The vertical singlet–triplet gap of 3-borylpyrrole, by partitioning

3-Borylpyrrole, C₄H₆BN, is the planar ring NH–CH–C(BH₂)–CH–CH, numbered 1 to 5 in that order, with B6 on C3. The ring atoms lie on a circle in the yz plane, with z pointing from its centre to N1 and numbers increasing from +z towards +y, and outside bonds are radial (120° angles within substituents). It has N1–C2 = 1.35, C2–C3 = 1.40, C3–C4 = 1.45, C4–C5 = 1.38, C5–N1 = 1.38, C3–B6 = 1.52, N–H = 1.01, C–H = 1.09 and B–H = 1.19 Å. Ĥ is the Coulomb Hamiltonian of 6 π electrons (36 more are frozen) in 6 orbitals: π₁² π₂² π₃² of Hartree–Fock (RHF) in cc-pVDZ, and the 3 virtual π combinations closest to the STO-3G space. Its rounded integrals define a finite-basis problem, not the continuum one. Energies are in mEh, with totals counted from E(RHF) = −234.093 Eh. The Fock levels are π₁ −576 (51% on N1), π₂ −354 (34% on C3), π₃ −304 (37% on C5), π₄ 195 (61% on B6), π₅ 300 (41% on C5) and π₆ 424 (41% on C3). Percentages are uncertified weights of orbitals on atoms and, below, of vectors in excitations i → a of the RHF determinant (only the largest are listed). The active orbitals are then relaxed to minimize the mean energy of the two states below (CASSCF), and keep their names.

Bound G = E(triplet) − E(singlet) between the lowest states of each spin in these orbitals (labels in Cs), from growing sets of perturbatively selected configurations. Bounds are rounded outwards. Widths are taken from the printed bounds; other table entries, intermediate steps and diagnostics use unrounded values.

As an exception, the bounds on G come from the printed bounds on the two energies. The Ritz bound U is rounded up.

Each set starts from the heaviest configuration in its spin's lowest state, as found by an untimed diagonalization. The kept configurations give a Ritz bound U, with residual r. Replacing Ĥ's block among the others by anything smaller gives a lower bound, as a small Schur complement. Two choices are a flat floor q, and a scaled diagonal U + κ(D − U), with D each configuration's mean energy. The best q and κ are found from that whole block, and proved by Cholesky factorizations. For small r, the scaled bound is usually about U − e₂/κ, where e₂ = Σr²/(D − U) is the second-order correction.

The singlet (175 ¹A′ states) starts from RHF's occupations. Its largest second-order terms are 8.65 (π₃² → π₅²), 5.65 (π₂ π₃ → π₅ π₆) and 4.50 (π₂² → π₅²). With a residual norm of 201.04 and q = 157, the flat bound is 79.53 − √(77.47² + 201.04²) ≈ −136.0.
kept | ms | U | ‖r‖ | q | flat bound | e₂ | κ | scaled bound | state that limits κ
1 | 18 | 2.1 | 201 | 157 | −136.0 | 50.2 | 0.37 | −98.4 | 30% π₃ → π₄
4 | 18 | −12.8 | 172 | 160 | −119.4 | 34.0 | 0.41 | −82.0 | 35% π₃ → π₄
9 | 17 | −24.7 | 145 | 167 | −105.9 | 22.5 | 0.45 | −71.1 | 27% π₃ → π₄
21 | 17 | −37.8 | 111 | 203 | −85.9 | 11.1 | 0.53 | −59.1 | 43% π₂ → π₄
43 | 23 | −48.5 | 48.4 | 222 | −60.3 | 1.60 | 0.60 | −51.5 | 17% π₁ → π₄
79 | 25 | −49.92 | 21.6 | 459 | −50.96 | 0.271 | 0.68 | −50.35 | 13% π₁ π₂ π₃ → π₄² π₆
With 43 kept, the scaled bound is 1.3 under the uncertified −50.233, and the flat one 10. Plain U − e₂ is no bound: with 1 kept it gives −48.1, above that −50.233.

The triplet (189 ³A′ states) starts from π₃ → π₄. Left outside is a state that is 44% π₂ → π₄, too low for a useful κ. With a residual norm of 188.26 and q = 142, the flat bound is 155.02 − √(13.02² + 188.26²) ≈ −33.7.
kept | ms | U | ‖r‖ | q | flat bound | e₂ | κ | scaled bound | state that limits κ
1 | 10 | 168.1 | 188 | 142 | −33.7 | – | – | – | 44% π₂ → π₄
3 | 19 | 145.1 | 170 | 222 | 6.1 | 46.1 | 0.30 | 46.2 | 54% π₂ → π₅
9 | 18 | 129.1 | 147 | 234 | 16.1 | 28.2 | 0.37 | 64.9 | 46% π₂ → π₅
22 | 18 | 113.6 | 110 | 264 | 45.9 | 13.0 | 0.51 | 88.1 | 16% π₁ π₃ → π₄²
46 | 22 | 104.1 | 76.9 | 431 | 83.3 | 5.60 | 0.56 | 93.0 | 17% π₁ π₃ → π₄²
85 | 30 | 99.2 | 41.6 | 623 | 95.4 | 1.28 | 0.66 | 97.0 | 14% π₁ π₂ → π₄²
With 46 kept, the scaled bound is 4.7 under the uncertified 97.676, and the flat one 14. Plain U − e₂ is no bound: with 3 kept it gives 99.0, above that 97.676. Ignoring the signs outside the kept 46, as Gershgorin's discs do, would cut κ from 0.56 to −0.28.

Row by row, with the better lower bound, G lies in [−35.8, 266.5], [59.0, 227.1], [89.6, 200.2], [125.9, 172.7], [141.5, 155.6] and [146.92, 149.55]. The last is [3.997, 4.070] eV, with a width of 1.8% of the uncertified |G| = 147.9 mEh. In this space the singlet is lower, as row 2 is the first to show.